Thermal correlation of the spin-½ XXZ model on the chain at T = 5

The infinite chain has a site at each integer. Bonds join sites that differ by 1. Each site has Pauli matrices X, Y, Z, and H is the sum of −XᵢXⱼ − YᵢYⱼ − (1/2) ZᵢZⱼ over bonds. Bound ⟨X₁X₂⟩, where spin 1 is on the site at 0 and spin 2 is on the site at 1, in any equilibrium state at temperature T = 5 that has all of H's symmetries.

Bounds are rounded outwards (lower ones down, upper ones up), unless marked "about". Gaps come from the printed numbers.

In equilibrium no local operator a can lower the free energy, which gives the energy–entropy balance ⟨a†[H,a]⟩/T ≥ ⟨a†a⟩ ln(⟨a†a⟩/⟨aa†⟩). The right side is convex, and so at least its tangent (1 + t)⟨a†a⟩ − c⟨aa†⟩ whenever c ≥ eᵗ.

Let spins 3 and 4 be those at positions −1 and 2. Then [H, X₁] = 2iZ₁Y₂ + 2iZ₁Y₃ − iY₁Z₂ − iY₁Z₃ and [H, Z₁] = 2iY₁X₂ + 2iY₁X₃ − 2iX₁Y₂ − 2iX₁Y₃, and so on. Symmetry, with complex conjugation, reduces the averages needed below to m₁ = ⟨X₁X₂⟩, m₂ = ⟨Z₁Z₂⟩, m₃ = ⟨X₂X₃⟩ and m₄ = ⟨Z₂Z₃⟩. Each inequality is scaled to whole numbers.

For a lower bound:
a = X₁X₂ − Z₁Z₂ has ⟨a†a⟩ = 2 + 2m₁, ⟨aa†⟩ = 2 + 2m₁ and ⟨a†[H,a]⟩ = 12m₁ + 2m₂ + 8m₃, and with t = 0, c = 1 gives 6m₁ + m₂ + 4m₃ ≥ 0.
a = X₂ + X₁ − iY₁Z₂ − iZ₁Y₂ has ⟨a†a⟩ = 4 + 4m₂, ⟨aa†⟩ = 4 + 8m₁ − 4m₂ and ⟨a†[H,a]⟩ = −4 + 16m₁ + 4m₄, and with t = −1/8, c = 23/26 gives −99 + 1336m₁ − 915m₂ + 104m₄ ≥ 0.
a = Z₂ − iX₁Y₂ + iY₁X₂ − Z₁ has ⟨a†a⟩ = 4 − 8m₁ − 4m₂, ⟨aa†⟩ = 4 + 8m₁ − 4m₂ and ⟨a†[H,a]⟩ = −16 + 48m₁ + 20m₂ − 16m₃ − 4m₄, and with t = −1/4, c = 11/14 gives −107 + 766m₁ + 135m₂ − 112m₃ − 28m₄ ≥ 0.
Added with weights 162, 1, 6, these make −741 + 6904m₁ + 57m₂ − 24m₃ − 64m₄ ≥ 0. As no m exceeds 1 in size, m₁ ≥ 149/1726, about 0.086.

For an upper bound:
a = X₁X₂ − Y₁Y₂ has ⟨a†a⟩ = 2 + 2m₂, ⟨aa†⟩ = 2 + 2m₂ and ⟨a†[H,a]⟩ = 8m₁ + 4m₂ + 4m₄, and with t = 0, c = 1 gives 2m₁ + m₂ + m₄ ≥ 0.
a = X₁X₂ + Y₁Y₂ + Z₁Z₂ has ⟨a†a⟩ = 3 − 4m₁ − 2m₂, ⟨aa†⟩ = 3 − 4m₁ − 2m₂ and ⟨a†[H,a]⟩ = 16m₁ + 4m₂ − 16m₃ − 4m₄, and with t = 0, c = 1 gives 4m₁ + m₂ − 4m₃ − m₄ ≥ 0.
a = X₂ + X₁ + iY₁Z₂ + iZ₁Y₂ has ⟨a†a⟩ = 4 + 8m₁ − 4m₂, ⟨aa†⟩ = 4 + 4m₂ and ⟨a†[H,a]⟩ = 4 + 24m₁ + 16m₃ − 4m₄, and with t = 1/2, c = 5/3 gives 11 − 54m₁ + 95m₂ + 24m₃ − 6m₄ ≥ 0.
a = Z₂ + iX₁Y₂ − iY₁X₂ − Z₁ has ⟨a†a⟩ = 4 + 8m₁ − 4m₂, ⟨aa†⟩ = 4 − 8m₁ − 4m₂ and ⟨a†[H,a]⟩ = 16 + 48m₁ − 12m₂ + 16m₃ − 4m₄, and with t = 1, c = 11/4 gives 31 − 142m₁ − 27m₂ + 16m₃ − 4m₄ ≥ 0.
Added with weights 63, 31, 1, 7, these make 228 − 798m₁ + 12m₃ − 2m₄ ≥ 0. As no m exceeds 1 in size, m₁ ≤ 121/399, about 0.303.

Imposing this for every a on k connected sites, at 12 equally spaced t up to ±1.1, with stationarity and positive density matrices on k + 1 sites, is a semidefinite program. Gaps are relative to a 14-site cluster's uncertified 0.17.
k | shapes of k sites | unknown averages | m₁ ≥ | m₁ ≤ | gap | time
1 | 1 | 2 | −0.004 | 1.000 | 591% | 0.3 s
2 | 1 | 4 | 0.108 | 0.282 | 102% | 0.1 s
3 | 1 | 15 | 0.142 | 0.211 | 41% | 0.5 s
4 | 1 | 37 | 0.159 | 0.192 | 19% | 8 s

At k = 4, the range is [−0.656, 0.654] without the balance inequalities, [0.159, 0.319] with only the negative t, [0.122, 0.192] with only the positive t, and [0.157, 0.196] with four t up to ±0.9. Leaving out stationarity gives [0.158, 0.192]. At other temperatures, with the t spaced to suit, it is [0.047, 0.050] at T = 20, [0.090, 0.099] at T = 10, [0.246, 0.352] at T = 5/2 and [0.323, 0.545] at T = 5/4.